Size consistency of a 2-RDM bound: one C–N σ bond and one N–H σ bond of cytosine with its H9–N1–C2–N8 dihedral at 90°, far from a copy

A. Cytosine (C₄H₅N₃O, SMILES Nc1cc[nH]c(=O)n1, with its heavy atoms numbered from the left), turned about its N1–C2 bond so that the dihedral H9–N1–C2–N8 is 90° (from 0°). Bond lengths in Å: N1–C2 1.35; N1–H9 1.00. We keep 4 electrons in 4 localized RHF/6-31G orbitals, and freeze the other 54. Filled in the mean field: 1 = σ(N1–C2), 2 = σ(N1–H9). Empty: 3 = σ*(N1–H9), 4 = σ*(N1–C2).

B is a copy of A, with orbitals 5, 6, 7 and 8.

H = Σ h_pq E_pq + ½ Σ (pq|rs)(E_pq E_rs − δ_qr E_ps), where E_pq = a_p†a_q + b_p†b_q, and a and b annihilate up and down electrons. Our bounds are for this finite model, defined by these rounded integrals, with h_pq = h_qp, (pq|rs) = (qp|rs) = (rs|pq) and all others zero. All energies are in millihartree.
h11 = −2698, h22 = −2526, h33 = −1457, h44 = −1427, h55 = −2698, h66 = −2526, h77 = −1457, h88 = −1427, h12 = −210, h13 = −35, h14 = −252, h23 = −277, h24 = −52, h34 = −36, h56 = −210, h57 = −35, h58 = −252, h67 = −277, h68 = −52, h78 = −36
(11|11) = 789, (11|22) = 478, (11|33) = 447, (11|44) = 716, (22|22) = 754, (22|33) = 676, (22|44) = 472, (33|33) = 670, (33|44) = 441, (44|44) = 705, (55|55) = 789, (55|66) = 478, (55|77) = 447, (55|88) = 716, (66|66) = 754, (66|77) = 676, (66|88) = 472, (77|77) = 670, (77|88) = 441, (88|88) = 705
(12|12) = 23, (13|13) = 21, (14|14) = 170, (23|23) = 167, (24|24) = 23, (34|34) = 20, (56|56) = 23, (57|57) = 21, (58|58) = 170, (67|67) = 167, (68|68) = 23, (78|78) = 20
(11|12) = 16, (11|13) = −10, (11|14) = 40, (11|23) = 121, (11|24) = 35, (11|34) = −6, (22|12) = 29, (22|13) = 28, (22|14) = 114, (22|23) = 53, (22|24) = −3, (22|34) = −3, (33|12) = 17, (33|13) = 22, (33|14) = 109, (33|23) = 4, (33|24) = −6, (33|34) = −6, (44|12) = 10, (44|13) = −9, (44|14) = 20, (44|23) = 123, (44|24) = 27, (44|34) = −11, (55|56) = 16, (55|57) = −10, (55|58) = 40, (55|67) = 121, (55|68) = 35, (55|78) = −6, (66|56) = 29, (66|57) = 28, (66|58) = 114, (66|67) = 53, (66|68) = −3, (66|78) = −3, (77|56) = 17, (77|57) = 22, (77|58) = 109, (77|67) = 4, (77|68) = −6, (77|78) = −6, (88|56) = 10, (88|57) = −9, (88|58) = 20, (88|67) = 123, (88|68) = 27, (88|78) = −11
(12|13) = 18, (12|14) = 15, (12|23) = 12, (12|24) = 16, (12|34) = 15, (13|14) = 2, (13|23) = −7, (13|24) = 13, (13|34) = 17, (14|23) = 54, (14|24) = −9, (14|34) = −10, (23|24) = 4, (23|34) = −11, (24|34) = 18, (56|57) = 18, (56|58) = 15, (56|67) = 12, (56|68) = 16, (56|78) = 15, (57|58) = 2, (57|67) = −7, (57|68) = 13, (57|78) = 17, (58|67) = 54, (58|68) = −9, (58|78) = −10, (67|68) = 4, (67|78) = −11, (68|78) = 18

A and B are so far apart that they don't interact, but we treat them as one system, with one electron added, so N = 9. Does the error of a lower bound add over the two, and how cheaply can we bound the energy E of the lowest doublet to within 1, using no density matrix that covers a whole molecule? The variational 2-RDM (two-electron reduced density matrix) lower bound, or bootstrap, is a semidefinite program. Its unknowns are the one- and two-body moments (expectation values), and it minimizes ⟨H⟩ under conditions that the true state meets. The moments that it finds, the minimizer, need not be those of any state. They can be taken real, and averaged over spin rotations, the changes of orbitals' signs that leave H unchanged and a common phase of A's orbitals. For an open shell, averaging over rotations makes the program smaller but the bound weaker. We start with the sum rules ⟨N⟩ = 9, ⟨E_pq N⟩ = 9⟨E_pq⟩ and ⟨S²⟩ = ¾, and with ⟨O†O⟩ ≥ 0 for every O that removes two electrons (the P condition), adds two (Q) or moves one (G). At each step we try further conditions, going on to larger ones, up to a limit, if none gains much. We shortlist them by their results, and from that list keep the cheapest that meets the target, or else the cheapest that gains at least nine tenths as much as the best.

For orbital 1, say, α1 = a1†a1, β1 = b1†b1, α1′ = 1 − α1, n1 = E11, m1 = 2 − n1, q1 = n1 − 1, S1 is its spin, and z1, s1 and d1 project on zero, single and double occupation. A configuration lists the number of electrons in each orbital. The upper bound comes from a trial state, here an equal mixture of the two degenerate lowest doublet eigenvectors, at −13556.36. Its main configurations, with their weights rounded down, are 22102200 43.2%, 22002210 43.2%, 22012200 5.2%, 22002201 5.2%, 12112200 0.42%, 22001211 0.42%. Numbers are computed in floating point unless they are called proved. Proved bounds are rounded outwards. Unproved energies and gains can be off by 1 in their last digit, as we round them so that they add up. Working uses the printed numbers, an expectation value given without working uses the unrounded moments, and a 0 may be a small number rounded.

The best way to share the electrons is A with 4 electrons and spin 0, at −7069.11, and B with 5 electrons and spin ½, at −6487.25, or the reverse. On each alone, P, Q and G leave gaps of 0.65 and 1.24, which add up to 1.89. H has no terms that link A and B, so equally good minimizers can differ in the moments that do, and a difference or violation there may cost no energy.

Step 1. P, Q and G give −13598.48, which leaves a gap of 42.12. We show a few of the moments, rounded, in units of 10⁻³. We mostly pick ones that differ a lot from the trial state's, or that a test below depends on.
moment | meaning | trial state | minimizer
n4 | electrons in σ*(N1–C2) of A | 69 | 110
n8 | electrons in σ*(N1–C2) of B | 69 | 110
m5n8 | holes in σ(N1–C2) of B times electrons in σ*(N1–C2) of B | 23 | 49
m5q7 | holes in σ(N1–C2) of B times excess electrons in σ*(N1–H9) of B | −4 | 20
m6n8 | holes in σ(N1–H9) of B times electrons in σ*(N1–C2) of B | 4 | 37
q7n8 | excess electrons in σ*(N1–H9) of B times electrons in σ*(N1–C2) of B | −58 | −101
E32² | a pair from σ(N1–H9) of A to σ*(N1–H9) of A | −93 | −157
Against the trial state, the minimizer changes the terms of H that move no electrons by +8.8. Among the others, it saves most on moving a pair from σ(N1–H9) of A to σ*(N1–H9) of A (−10.7), then a pair from σ(N1–H9) of B to σ*(N1–H9) of B (−10.7), then a pair from σ(N1–C2) of A to σ*(N1–C2) of A (−10.3).

From the trial state to the minimizer, A's mean number of electrons goes 4.5000 → 4.5000, its variance 0.2500 → 0.1214 and its squared spin 0.3750 → 0.3801. A's energy changes by −21.06, and B's by −21.06.

At each step we separately build a bound on each molecule's own energy, and may reserve a numbered test for one of them, even if other kinds of test promise more. To find the other numbered tests, we scan thousands of simple inequalities at the minimizer, and pick a few that it breaks, favouring short ones with a large estimated gain.

(1) X = α7 + β7 + α8 − α5′ − β6′ takes integer values, so X(X − 1) ≥ 0.
⟨½X(X − 1)⟩ = ⟨α5′ + β6′ + α5′β6′ − α5′α7 − α5′β7 − α5′α8 − β6′α7 − β6′β7 − β6′α8 + α7β7 + α7α8 + β7α8⟩ = 13 + 13 + 4 − 11 − 12 − 13 − 12 − 13 − 10 + 8 + 1 + 3 = −29, which is impossible. The trial state gives 1.

(2) X = m5 + m6 − q7 − n8, or 5 less the electrons in molecule B, takes integer values, so X² ≥ X.
⟨X⟩ = ⟨m5 + m6 − q7 − n8⟩ = 26 + 26 − (−558) − 110 = 500
⟨X²⟩ = ⟨1 + m5 + m6 + n8 + 2 z5 + 2 z6 − s7 + 2 d8 + 2 m5m6 − 2 m5q7 − 2 m5n8 − 2 m6q7 − 2 m6n8 + 2 q7n8⟩ = 1000 + 26 + 26 + 110 + 2(11) + 2(12) − 425 + 2(13) + 2(14) − 2(20) − 2(49) − 2(24) − 2(37) + 2(−101) = 375
⟨½X(X − 1)⟩ = ½(375) − ½(500) = −62.5, which is impossible. The trial state gives 0.

(3) Let F be the part of H on molecule B.
Diagonalizing it for each number of electrons and spin that can occur there, and rounding down to eighths, shows that F is at least: (0, 0) 0, (1, ½) −2902.5, (2, 0) −5042.125, (2, 1) −4813.875, (3, ½) −6338.875, (3, 3/2) −5316, (4, 0) −7069.125, (4, 1) −6346.125, (4, 2) −5302, (5, ½) −6487.25, (5, 3/2) −5660.625, (6, 0) −5329.125, (6, 1) −5291.625, (7, ½) −3614.375, (8, 0) −1226.
With X = n5 + n6 + n7 + n8 − 4, it follows that F ≥ L = −7069.25 + 582 X. This is a subsystem constraint.
As plain numbers, the minimizer has ⟨F⟩ = −6799.24 and ⟨X⟩ = 0.5, so ⟨F − L⟩ = −6799.24 + 7069.25 − 582(0.5) = −20.99, which is impossible. The trial state gives 0.07.

Erdahl's T1 condition is ⟨O†O + OO†⟩ ≥ 0 for any sum O of products of three annihilators. The three-body terms cancel. T2 is like T1, but for products of a creator followed by two annihilators. Braces limit O to some orbitals. Three sets in braces give the orbitals for each of O's three factors. Doublet or quartet limits O to that spin. We can ask that a few orbitals have a positive reduced density matrix, with only the electron numbers and spins that the other orbitals can complete. Its higher moments are new unknowns, shared with any other condition on those orbitals. A triangle inequality says that the probabilities of an occupation pattern on three spin orbitals and of its opposite have a nonnegative sum. The Brillouin conditions are ⟨[H, E_pq]⟩ = 0, which holds in any eigenstate.
A condition's cost is its number of Lagrange multipliers: one for an equation or inequality, and r(r + 1)/2 for each spin block with r rows, which makes 6304 for P, Q and G. Its least eigenvalue is that of its matrix at the current minimizer, in the moments' units, with a row for each distinct product of operators. Its gain is the rise in the bound when we add it and solve again. A density matrix has a row for each allowed state. Higher moments are chosen to make the least eigenvalue as large as possible, even where kept conditions share them.
We usually include T1 or T2 on one whole molecule, drawn at random. To search for good orbitals for another condition, we estimate the gains of many choices, solve with up to three of the most promising, and list the best. Other candidates may just take the orbitals of a numbered test. In all we solve with 16 conditions, and list 11.
condition | cost | least eigenvalue | gain
(1) alone | 1 | – | 14.46
(3) alone | 1 | – | 20.70
(2) alone | 1 | – | 31.44
Brillouin conditions | 28 | – | 0.00
T2 on {1}†{7,8}{5,6,7} | 81 | −6.2 | 0.49
density matrix of {6,7,8} | 105 | −0.66 | 6.52
T1 on {1,2,3,4} | 220 | −14 | 24.67
quartet T2 on {1,2,3,4} | 300 | −3.7 | 1.74
T1 on {3,7}{4,8}{1,2,5,6} | 664 | −13 | 19.39
T1 on {2,5,6,7,8} | 875 | −14 | 24.67
all triangle inequalities | 1120 | −10 | 18.39
Nothing comes from the Brillouin conditions, since P, Q and G are the same in any orbitals, so that no rotation of the minimizer can lower its energy. We keep (2) alone, and the gap falls to 10.68.

Step 2. The unit is now 10⁻⁴.
moment | meaning | trial state | minimizer
z2 | σ(N1–H9) of A empty | 40 | 58
z6 | σ(N1–H9) of B empty | 40 | 58
n4n8 | electrons in σ*(N1–C2) of A times electrons in σ*(N1–C2) of B | 14 | 134
S3·S7 | spin correlation of σ*(N1–H9) of A and σ*(N1–H9) of B | 0 | 61
E32² | a pair from σ(N1–H9) of A to σ*(N1–H9) of A | −930 | −1110

A's mean number of electrons goes 4.5000 → 4.5000, its variance 0.2500 → 0.2500 and its squared spin 0.3750 → 0.3662. A's energy changes by −5.34, and B's by −5.34.

(4) W = 3 S5·S6 + 2 S6·S7 vanishes unless σ(N1–H9) of B has an unpaired electron. If only orbital 5 has one too, W ≥ −9/4, and if only 7 has, W ≥ −3/2. If both have, W is 5/4 in the quartet and −5/4 ± ½√7 in the doublets. So, rounding down, W ≥ −(21/8) s6.
⟨(21/8) s6 + 3 S5·S6 + 2 S6·S7⟩ = (21/8)(7) + 3(−8) + 2(−18) ≈ −42, which is impossible. The trial state gives 24.

(5) This tests the amplitude for moving an electron from σ(N1–C2) of A to σ*(N1–H9) of A with the T2 operators u = b2†a1a2 and v = b2†a2a3, writing (u,v) for ⟨u†v + vu†⟩.
(u,u) = ⟨α1α2β2′ + α1′α2′β2⟩ = ⟨β2′ + α1′α2′ − α1′β2′ − α2′β2′⟩ = 62 + 17 − 22 − 58 = −1, which is already impossible
(v,v) = ⟨α2β2′α3 + α2′β2α3′⟩ = ⟨α2′ − α2′β2′ − α2′α3 + β2′α3⟩ = 62 − 58 − 61 + 49 = −8, which is already impossible
(u,v) = ⟨a3†a1α2′ − a3†a1β2′⟩ = 1 − (−3) = 4
For O = u − v, (O,O) = −1 + (−8) − 2(4) = −17, which is impossible. The trial state gives 10.2. Mixing in 17/27.2 ≈ 62% of the trial state would repair it, so alone it can close at most that much of the gap.

T2′ extends T2 by letting each of its two squares add its own single annihilators, on any of the same orbitals, to O.
We solve with 17 conditions, and list 12.
condition | cost | least eigenvalue | gain
(5) alone | 1 | – | 0.38
(5) with any coefficients | 3 | −11 | 0.38
T2′ on {2,3} | 81 | −9.5 | 0.25
density matrix of {5,6,7} | 105 | −1.8 | 1.57
T1 on {5,6,7,8} | 220 | −29 | 2.02
quartet T2 on {1,2,3,4} | 300 | −32 | 2.60
(4) for every choice of orbitals | 336 | – | 0.72
T1 on {2,5,6,7,8} | 875 | −29 | 2.02
density matrix of {1,2,4,7} | 944 | −0.50 | 1.10
T2 on {5,6,7}†{5,6,7}{5,7,8} | 1074 | −26 | 2.50
all triangle inequalities | 1120 | −8.3 | 0.44
T2 on {1,2,3,4} | 2380 | −41 | 3.84
The last addition has raised the gain of quartet T2 on {1,2,3,4} from 1.74 to 2.60. We keep T2 on {1,2,3,4}, and the gap falls to 6.84.

Step 3.
moment | meaning | trial state | minimizer
q3 | excess electrons in σ*(N1–H9) of A | −5446 | −6246
s3 | σ*(N1–H9) of A singly occupied | 4457 | 3674
z6 | σ(N1–H9) of B empty | 40 | 53
S6·S7 | spin correlation of σ(N1–H9) of B and σ*(N1–H9) of B | −9 | −19
E87 | an electron from σ*(N1–H9) of B to σ*(N1–C2) of B | 1537 | 1899

A's mean number of electrons goes 4.5000 → 4.4139, its variance 0.2500 → 0.2426 and its squared spin 0.3750 → 0.3115. A's energy changes by −51.38, and B's by +44.54.

(6) W = 3 S6·S7 + 2 S5·S6 vanishes unless σ(N1–H9) of B has an unpaired electron. If only orbital 7 has one too, W ≥ −9/4, and if only 5 has, W ≥ −3/2. If both have, W is 5/4 in the quartet and −5/4 ± ½√7 in the doublets. So, rounding down, W ≥ −(21/8) s6.
⟨(21/8) s6 + 3 S6·S7 + 2 S5·S6⟩ = (21/8)(8) + 3(−19) + 2(−9) = −54, which is impossible. The trial state gives 21.3. So alone it can close at most 54/75.3 ≈ 72% of the gap.

(7) This tests the amplitude for moving an electron from σ(N1–C2) of B to σ*(N1–H9) of B with the T2 operators u = b6†a5a6 and v = b6†a6a7.
(u,u) = ⟨α5α6β6′ + α5′α6′β6⟩ = ⟨β6′ + α5′α6′ − α5′β6′ − α6′β6′⟩ = 57 + 16 − 22 − 53 = −2, which is already impossible
(v,v) = ⟨α6β6′α7 + α6′β6α7′⟩ = ⟨α6′ − α6′β6′ − α6′α7 + β6′α7⟩ = 57 − 53 − 56 + 43 = −9, which is already impossible
(u,v) = ⟨a7†a5α6′ − a7†a5β6′⟩ = 1 − (−3) = 4
For O = u − v, (O,O) = −2 + (−9) − 2(4) = −19, which is impossible. The trial state gives 10.2. So alone it can close at most 19/29.2 ≈ 65% of the gap.

We solve with 15 conditions, and list 10.
condition | cost | least eigenvalue | gain
(6) alone | 1 | – | 0.39
(7) alone | 1 | – | 0.41
T2 on {6}†{6}{5,7} | 13 | −11 | 0.42
Brillouin conditions | 28 | – | 0.00
density matrix of {5,6,7} | 105 | −1.9 | 1.60
T1 on {5,6}{5,7,8}{6,7,8} | 181 | −28 | 1.95
T1 on {1,5,6,7,8} | 875 | −30 | 2.07
T2′ on {6,7,8}†{5,6}{6,7,8} | 981 | −22 | 1.98
T2 on {5,6,7}†{5,6,7}{5,7,8} | 1074 | −24 | 2.57
T2 on {5,6,7,8} | 2380 | −40 | 4.03
We keep T2 on {5,6,7,8}, and the gap falls to 2.81.

Step 4.
moment | meaning | trial state | minimizer
q3 | excess electrons in σ*(N1–H9) of A | −5446 | −5492
m1n8 | holes in σ(N1–C2) of A times electrons in σ*(N1–C2) of B | 8 | 97
n4n8 | electrons in σ*(N1–C2) of A times electrons in σ*(N1–C2) of B | 14 | 112
E41² | a pair from σ(N1–C2) of A to σ*(N1–C2) of A | −1252 | −1309
E31n3 | an electron from σ(N1–C2) of A to σ*(N1–H9) of A, times electrons in σ*(N1–H9) of A | −115 | −173
Against the trial state, the minimizer changes the terms of H that move no electrons by +3.57. Among the others, it saves most on moving a pair from σ(N1–C2) of A to σ*(N1–C2) of A (−0.97), then a pair from σ(N1–C2) of B to σ*(N1–C2) of B (−0.97), then a pair from σ(N1–H9) of A to σ*(N1–H9) of A (−0.59).

A's mean number of electrons goes 4.5000 → 4.5000, its variance 0.2500 → 0.2500 and its squared spin 0.3750 → 0.3761. A's energy changes by −1.405, and B's by −1.405.

(8) This tests the amplitude for moving an electron from σ(N1–C2) of A to σ*(N1–H9) of A with the T1 operators u = a2a3b3, v = a1a2b3 and w = b1a2a3.
(u,u) = ⟨α2α3β3 + α2′α3′β3′⟩ = ⟨α2′ − α2′α3 − α2′β3 + α3β3⟩ = 54 − 51 − 45 + 34 = −8, which is already impossible
(v,v) = ⟨α1α2β3 + α1′α2′β3′⟩ = ⟨β3 + α1′α2′ − α1′β3 − α2′β3⟩ = 2254 + 5 − 30 − 45 = 2184
(w,w) = ⟨β1α2α3 + β1′α2′α3′⟩ = ⟨α3 + β1′α2′ − β1′α3 − α2′α3⟩ = 2254 + 8 − 30 − 51 = 2181
(u,v) = ⟨a3†a1α2′ − a3†a1β3⟩ = 0 − (−87) = 87
(u,w) = ⟨−b3†b1α2′ + b3†b1α3⟩ = −(−2) + (−87) = −85
(v,w) = ⟨−a1†b3†b1a3⟩ = 5
For O = 20u − v + w, (O,O) = 400(−8) + 2184 + 2181 − 40(87) + 40(−85) − 2(5) = −5725, which is impossible. The trial state gives 2962.

We solve with 21 conditions, and list 12. From a long list like this one we also drop some at random, but never the best of all.
condition | cost | least eigenvalue | gain
T2′ on {1,2} | 81 | 6.0 | 0.00
density matrix of {1,2,3} | 105 | −1.1 | 0.12
T1 on {1,2,3,4} | 220 | −17 | 0.25
T2′ on {5,6,7}†{7,8}{6,7,8} | 573 | −4.6 | 0.57
density matrix of {1,3,4,6} | 944 | −0.20 | 0.39
T1 on {1,2,6}{3,4,7}{2,3,4,7} | 1023 | −17 | 0.25
T2 on {5,6,7}†{5,6,7}{5,7,8} | 1074 | 0.38 | 0.00
density matrices of {1,3,4,6} and {4,5,7,8} | 1888 | −0.24 | 0.79
T1 on {2,4,7}{1,3,4,6}{1,2,3,6,7} | 2020 | −17 | 0.28
T1 on {1,3,5,6}{2,4,7,8}{2,3,4,7,8} | 4944 | −17 | 0.33
T2 on {1,2,3,4,5,6}†{1,3,4}{1,2,4,5,6} | 14874 | −19 | 0.00
all of T1 | 15792 | −17 | 0.51
The last addition has cut the gain of T2 on {5,6,7}†{5,6,7}{5,7,8} from 2.57 to 0.00. We keep the density matrices of {1,3,4,6} and {4,5,7,8}, and the gap falls to 2.02.

Step 5.
moment | meaning | trial state | minimizer
q7 | excess electrons in σ*(N1–H9) of B | −5446 | −5471
s7 | σ*(N1–H9) of B singly occupied | 4457 | 4462
q3m5 | excess electrons in σ*(N1–H9) of A times holes in σ(N1–C2) of B | −93 | −1
S3·S7 | spin correlation of σ*(N1–H9) of A and σ*(N1–H9) of B | 0 | 21
E41² | a pair from σ(N1–C2) of A to σ*(N1–C2) of A | −1252 | −1289

A's mean number of electrons goes 4.5000 → 4.5000, its variance 0.2500 → 0.2500 and its squared spin 0.3750 → 0.3769. A's energy changes by −1.01, and B's by −1.01.

(9) This tests a diagonal element of T1 on σ(N1–H9) of B and σ*(N1–H9) of B, with u = a6a7b7.
(u,u) = ⟨α6α7β7 + α6′α7′β7′⟩ = ⟨α6′ − α6′α7 − α6′β7 + α7β7⟩ = 55 − 51 − 44 + 33 = −7, which is impossible. The trial state gives 7.7.

We solve with 10 conditions, and list 9.
condition | cost | least eigenvalue | gain
T1 on {6}{7}{7} | 1 | −7.5 | 0.04
density matrix of {6,7} | 15 | −2.5 | 0.06
T2′ on {5,6,7}†{7,8}{6,7,8} | 573 | −2.7 | 0.25
density matrix of {1,2,4,5} | 944 | −0.08 | 0.03
quartet T2 on {1,2,3,4,5,7,8} | 10878 | −5.2 | 0.00
T2 on {1,2,3,4,5,6}†{2,3,4}{1,2,3,5,6} | 14874 | −5.1 | 0.00
all of T1 | 15792 | −16 | 0.33
quartet T2 | 25200 | −5.2 | 0.00
T2 on {1,2,3,4,5,6,8}†{1,2,3,4}{1,2,3,5,6} | 28504 | −5.1 | 0.00
We keep all of T1, and the gap falls to 1.69.

Step 6.
moment | meaning | trial state | minimizer
m2m6 | holes in σ(N1–H9) of A times holes in σ(N1–H9) of B | 1 | 38
m2n8 | holes in σ(N1–H9) of A times electrons in σ*(N1–C2) of B | 11 | 54
n4m6 | electrons in σ*(N1–C2) of A times holes in σ(N1–H9) of B | 11 | 47
E41E32 | electrons from σ(N1–C2) of A to σ*(N1–C2) of A and from σ(N1–H9) of A to σ*(N1–H9) of A | −539 | −590
E85E76 | electrons from σ(N1–C2) of B to σ*(N1–C2) of B and from σ(N1–H9) of B to σ*(N1–H9) of B | −539 | −590

A's mean number of electrons goes 4.5000 → 4.5000, its variance 0.2500 → 0.2500 and its squared spin 0.3750 → 0.3744. A's energy changes by −0.845, and B's by −0.846.

condition | cost | least eigenvalue | gain
T2′ on {1,2,3}†{3,4}{1,3,4} | 573 | −2.8 | 0.21
T2′ on {5,6,7}†{7,8}{6,7,8} | 573 | −2.8 | 0.27
We keep T2′ on {5,6,7}†{7,8}{6,7,8}, and the gap falls to 1.42.

We stop here, at our limit of six steps.

In place of our additions, the density matrices of {1,2,3,4} and {5,6,7,8} would treat each molecule exactly, cost 1888 and leave 0.00. Since H conserves A's number of electrons, we could also fix it with further sum rules, and take the least of the bounds for all possible numbers. For those nearest the trial state's, P, Q and G alone then give −11670.08 for 3, −13558.30 for 4, −13558.30 for 5 and −11670.08 for 6.

Our six additions cost 23014, and fall short of the target. Leaving out each addition in turn would lose 4.22, 1.76, 0.22, 0.32, 0.35 and 0.27. For comparison, P, Q and G would leave 8.99 with all of T1 at a cost of 15792, or 25.57 with all of T2′ at a cost of 164856.

For the member of the multiplet with Sz = S, which S₊ annihilates, instead of the average over rotations, P, Q and G alone would cost 18200 and leave an energy gap of 22.18.

For the conditions that we kept, the Lagrange multipliers write H as a constant plus terms with nonnegative expectation values (a sum-of-squares certificate, too long to print). Rounding them and the trial state, checking in exact arithmetic and rounding the result outwards proves −13557.78 ≤ E ≤ −13556.36.
Evaluating the certificate in the trial state shows where the remaining gap is, rounded so as to add up: 0.02 in P, 0.10 in Q, 0.33 in G, 0.48 in T2 on {1,2,3,4}, 0.23 in T2 on {5,6,7,8}, 0.05 in the density matrices of {1,3,4,6} and {4,5,7,8}, 0.13 in all of T1 and 0.08 in T2′ on {5,6,7}†{7,8}{6,7,8}. The other condition has under 0.01.